The one-dimensional exponential model of [Li–H–H]³⁺

Two electrons on a continuous line repel by w(r) = exp(−r/3), in atomic units. Fixed nuclei of charges 3, 1 and 1 at x = −2.25, 0.25 and 2.25 attract each with v(x) = −3 exp(−|x + 2.25|/3) − exp(−|x − 0.25|/3) − exp(−|x − 2.25|/3). E is the lowest triplet. Nuclear repulsion is not included.

Bounds, including those on v, orbital energies and Onsager's cost, are rounded outwards (lower ones down, upper ones up). Gaps and the percentage recovered come from the printed numbers.

Cutting the line at ±9 with Neumann conditions can only lower E, and v ≥ −0.386 outside. With one or two electrons out there, their repulsion dropped and the rest bounded as below, the energy is at least −2.996 − 0.386 = −3.382 or −2 × 0.386 = −0.772. So a lower bound for |x| < 9 holds on the whole line, up to −3.382.

At the nuclei, v(−2.25) = −3 − exp(−5/6) − exp(−1.5) = −3.658, v(0.25) = −3 exp(−5/6) − 1 − exp(−2/3) = −2.817 and v(2.25) = −3 exp(−1.5) − exp(−2/3) − 1 = −2.183. Inside the cuts, orbitals 1 to 4 have energies of at least −2.996, −2.413, −1.935, −1.556. Dropping w gives E ≥ −2.996 − 2.413 = −5.409.

Onsager: w is positive definite, so the two electrons with countercharges 0.9, 0.7 and 0.2 at −2.25, 0.25 and 2.25 have energy ≥ 0, self-terms included. In place of their repulsion, v becomes −2.1 exp(−|x + 2.25|/3) − 0.3 exp(−|x − 0.25|/3) − 0.8 exp(−|x − 2.25|/3), at a cost of ½(2 + 0.9² + 0.7² + 0.2²)w(0) + 0.14w(2) + 0.63w(2.5) + 0.18w(4.5) ≤ 2.056. The new levels inside the cuts give E ≥ −1.870 − 1.378 − 2.056 = −5.304, recovering 23% of w's effect (about 0.462).

A preliminary trial state gives E ≤ −4.94. Bazley's inequality w ≥ P[P(w + c)⁻¹P]⁻¹P − c holds for any projection P and shift c > 0. If P keeps the orbital products with energy under the cutoff −4.94 + c, all others stay at or above −4.94, and a finite matrix gives the bound. For the orbitals (1,2) alone, ⟨w⟩ ≈ 0.566 − 0.079 ≈ 0.487 would become 1/0.8561 − 0.7 ≈ 0.468 at c = 0.7. The cutoff −4.24 keeps (1,2), (1,3), (1,4) and (2,3), where 1/(w + 0.7) ≈ [[0.856, −0.051, 0.039, −0.075], [−0.051, 0.886, −0.071, 0.028], [0.039, −0.071, 0.920, −0.037], [−0.075, 0.028, −0.037, 0.930]]. From unrounded entries and orbital energies, H becomes [[−4.9264, 0.0620, −0.0415, 0.0912], [0.0620, −4.4897, 0.0845, −0.0259], [−0.0415, 0.0845, −4.1531, 0.0375], [0.0912, −0.0259, 0.0375, −3.9627]], which gives −4.949. The final trial state's main configurations in the first eight orbitals have these uncertified weights.
orbitals | energy | in that matrix's lowest state | in the final trial state
(1,2) | −2.996 − 2.413 = −5.409 | 0.9624 | 0.9602
(1,3) | −2.996 − 1.935 = −4.931 | 0.0229 | 0.0236
(2,3) | −2.413 − 1.935 = −4.348 | 0.0095 | 0.0099
(1,4) | −2.996 − 1.556 = −4.552 | 0.0052 | 0.0054
(2,4) | −2.413 − 1.556 = −3.969 | left out | 0.0004
all others | – | under 0.0005 | 0.0005

Rayleigh–Ritz with walls at ±9 gives upper bounds, and gaps are relative to w's effect, 0.462.
c | cutoff | Neumann states | lower | upper | gap | time
0.7 | −4.24 | 4 | −4.9481 | −4.9458 | 0.50% | 20 ms
1.5 | −3.44 | 10 | −4.94745 | −4.94704 | 0.089% | 20 ms
3 | −1.94 | 34 | −4.947335 | −4.947272 | 0.014% | 30 ms
5 | 0.06 | 84 | −4.947320 | −4.947304 | 0.0035% | 30 ms
Neumann cuts at ±4 give −5.010 inside but only −5.060 outside, and walls there give −4.889. Neumann cuts at ±6 give −4.948 inside and −4.044 outside, and walls there give −4.947. Altogether −4.947320 ≤ E ≤ −4.947304.

Moving the three nuclei gives:
spacings | nuclear repulsion | that plus E
1.5, 1 | w(1) + 3w(1.5) + 3w(2.5) = 3.8399 | [−1.75841, −1.75839]
2, 1.5 | w(1.5) + 3w(2) + 3w(3.5) = 3.0810 | [−2.18570, −2.18569]
2.5, 2 | w(2) + 3w(2.5) + 3w(4.5) = 2.4866022 | [−2.460718, −2.460701]
3, 2.5 | w(2.5) + 3w(3) + 3w(5.5) = 2.0179 | [−2.64312, −2.64311]
4, 3.5 | w(3.5) + 3w(4) + 3w(7.5) = 1.3484 | [−2.84802, −2.84800]
The total falls at each step outwards.